A sum of squares for five Pauli strings on two qubits

Each site has a spin ½ with Pauli matrices X, Y, Z, and a string is a product of these. Enclose the lowest eigenvalue E₀ of
  (a) H = 3X₁ − 2Z₁ − 3X₁X₂ + 3Y₁X₂ − 2X₁Y₂
  (b) H = 2X₁ − 2Z₁ + 2X₁X₂ + 2Y₁X₂ + X₁Y₂
  (c) H = −X₁ − 2Z₁ − 3X₁X₂ − 4Y₁X₂ − 3X₁Y₂

Bounds are rounded outwards (lower ones down, upper ones up). Unless stated otherwise, percentages come from the rounded numbers as printed.

(a) Giving each term its own lowest eigenvalue, E₀ ≥ −13. The aim is to write the energy as a constant plus squares A†A, whose means cannot be negative. In A†A, two strings with real coefficients leave a cross term only if they commute, and a relative factor i reverses that. Take
  A₁ = 12X₁X₂ + 9X₂ + 6iZ₁ + 3iY₁X₂ + 2Z₁Z₂
    A₁†A₁ = 274 + 216X₁ + 144Y₁X₂ − 72Z₁ − 48Y₁Y₂
  A₂ = 3X₂ + 12Y₁ + 2Y₂ − 3iX₁ + 9iZ₁X₂ + 6iZ₁Y₂
    A₂†A₂ = 283 + 72Y₁X₂ − 216X₁X₂ − 72Z₁ + 48Y₁Y₂ − 144X₁Y₂
Let W = A₁†A₁ + A₂†A₂, and compare it with the energy term by term:
operator | coefficient in W | in 72H
X₁ | 216 | 216
Z₁ | −72 − 72 = −144 | −144
X₁X₂ | −216 | −216
Y₁X₂ | 144 + 72 = 216 | 216
X₁Y₂ | −144 | −144
Y₁Y₂ | −48 + 48 = 0 | 0
1 | 274 + 283 = 557 | 0
So 72H = W − 557. As ⟨W⟩ ≥ 0, E₀ ≥ −557/72 ≥ −7.7362.

For an upper bound, take the state (unnormalized, with Z = 1 on ↑):
  (3 − 2i)|↑↑⟩ − 7|↑↓⟩ + (−3 + 4i)|↓↑⟩ + (3 − i)|↓↓⟩ on sites 1 and 2, with ⟨X₁⟩ = −76/97, ⟨Z₁⟩ = 27/97, ⟨X₁X₂⟩ = 64/97, ⟨X₁Y₂⟩ = 62/97, ⟨Y₁X₂⟩ = −50/97
This gives ⟨H⟩ = 3·(−76/97) − 2·(27/97) − 3·(64/97) + 3·(−50/97) − 2·(62/97) = −748/97 ≤ −7.7113.

Hence −7.7362 ≤ E₀ ≤ −7.7113, a gap of 0.32% of the trial energy's depth below the spectrum's mean (at 0). Numerically (uncertified) E₀ ≈ −7.7291, so the upper bound has 71% of the slack. Of the unrounded lower bound's slack in the ground state, in shares rounded to add up, the squares in turn hold 81%, 19%.

(b) Term by term, E₀ ≥ −9. Take
  A₁ = 3 + 6Y₁X₂ − iZ₂ − 2iX₁X₂ − 5iZ₁X₂
    A₁†A₁ = 75 + 36Y₁X₂ − 12Y₁Y₂ − 24Z₁ + 60X₁
  A₂ = 4 + (5 − i)X₁X₂ + (2 + 2i)Y₁X₂ + 2iZ₂
    A₂†A₂ = 54 + 40X₁X₂ + 16Y₁X₂ − 24Z₁ + 20X₁Y₂ + 8Y₁Y₂
Let W = 2A₁†A₁ + 3A₂†A₂:
operator | in W | in 60H
X₁ | 2·60 = 120 | 120
Z₁ | 2·(−24) + 3·(−24) = −120 | −120
X₁X₂ | 3·40 = 120 | 120
Y₁X₂ | 2·36 + 3·16 = 120 | 120
X₁Y₂ | 3·20 = 60 | 60
Y₁Y₂ | 2·(−12) + 3·8 = 0 | 0
1 | 2·75 + 3·54 = 312 | 0
So 60H = W − 312. Thus E₀ ≥ −26/5 = −5.2.

For an upper bound, take the state:
  7|↑↑⟩ + (4 + 2i)|↑↓⟩ + (−3 − i)|↓↑⟩ + (−3 − 3i)|↓↓⟩ on sites 1 and 2, with ⟨X₁⟩ = −78/97, ⟨Z₁⟩ = 41/97, ⟨X₁X₂⟩ = −70/97, ⟨X₁Y₂⟩ = −46/97, ⟨Y₁X₂⟩ = −38/97
This gives ⟨H⟩ = 2·(−78/97) − 2·(41/97) + 2·(−70/97) + 2·(−38/97) − 46/97 = −500/97 ≤ −5.1546.

Hence −5.2 ≤ E₀ ≤ −5.1546, a gap of 0.88% of the trial energy's depth below the spectrum's mean (at 0). Numerically E₀ ≈ −5.1767, so the lower bound has 51% of the slack. The squares hold 35%, 65%.

(c) Term by term, E₀ ≥ −13. Take
  A₁ = 1 − 6Y₁ + 2iX₁ − 2iZ₁X₂ − 6iZ₁Y₂
    A₁†A₁ = 81 − 12Y₁ − 24Z₁ − 24X₁X₂ − 72X₁Y₂
  A₂ = 4X₁ − Y₁X₂ − 2X₂ + iY₁ − 4iZ₁X₂
    A₂†A₂ = 38 − 16X₁X₂ − 8Z₁ − 32Y₁X₂ + 4Y₁ − 8X₁
Let W = A₁†A₁ + 3A₂†A₂:
operator | in W | in 24H
X₁ | 3·(−8) = −24 | −24
Z₁ | −24 + 3·(−8) = −48 | −48
X₁X₂ | −24 + 3·(−16) = −72 | −72
Y₁X₂ | 3·(−32) = −96 | −96
X₁Y₂ | −72 | −72
Y₁ | −12 + 3·4 = 0 | 0
1 | 81 + 3·38 = 195 | 0
So 24H = W − 195. Thus E₀ ≥ −65/8 = −8.125.

For an upper bound, take the state:
  7|↑↑⟩ + (1 + i)|↑↓⟩ + |↓↑⟩ + (2 + 5i)|↓↓⟩ on sites 1 and 2, with ⟨X₁⟩ = 28/81, ⟨Z₁⟩ = 7/27, ⟨X₁X₂⟩ = 10/27, ⟨X₁Y₂⟩ = 8/9, ⟨Y₁X₂⟩ = 68/81
This gives ⟨H⟩ = −28/81 − 2·(7/27) − 3·(10/27) − 4·(68/81) − 3·(8/9) = −8.

Hence −8.125 ≤ E₀ ≤ −8, a gap of 1.6% of the trial energy's depth below the spectrum's mean (at 0). Numerically E₀ ≈ −8.0284, so the lower bound has 77% of the slack. The squares hold 47%, 53%.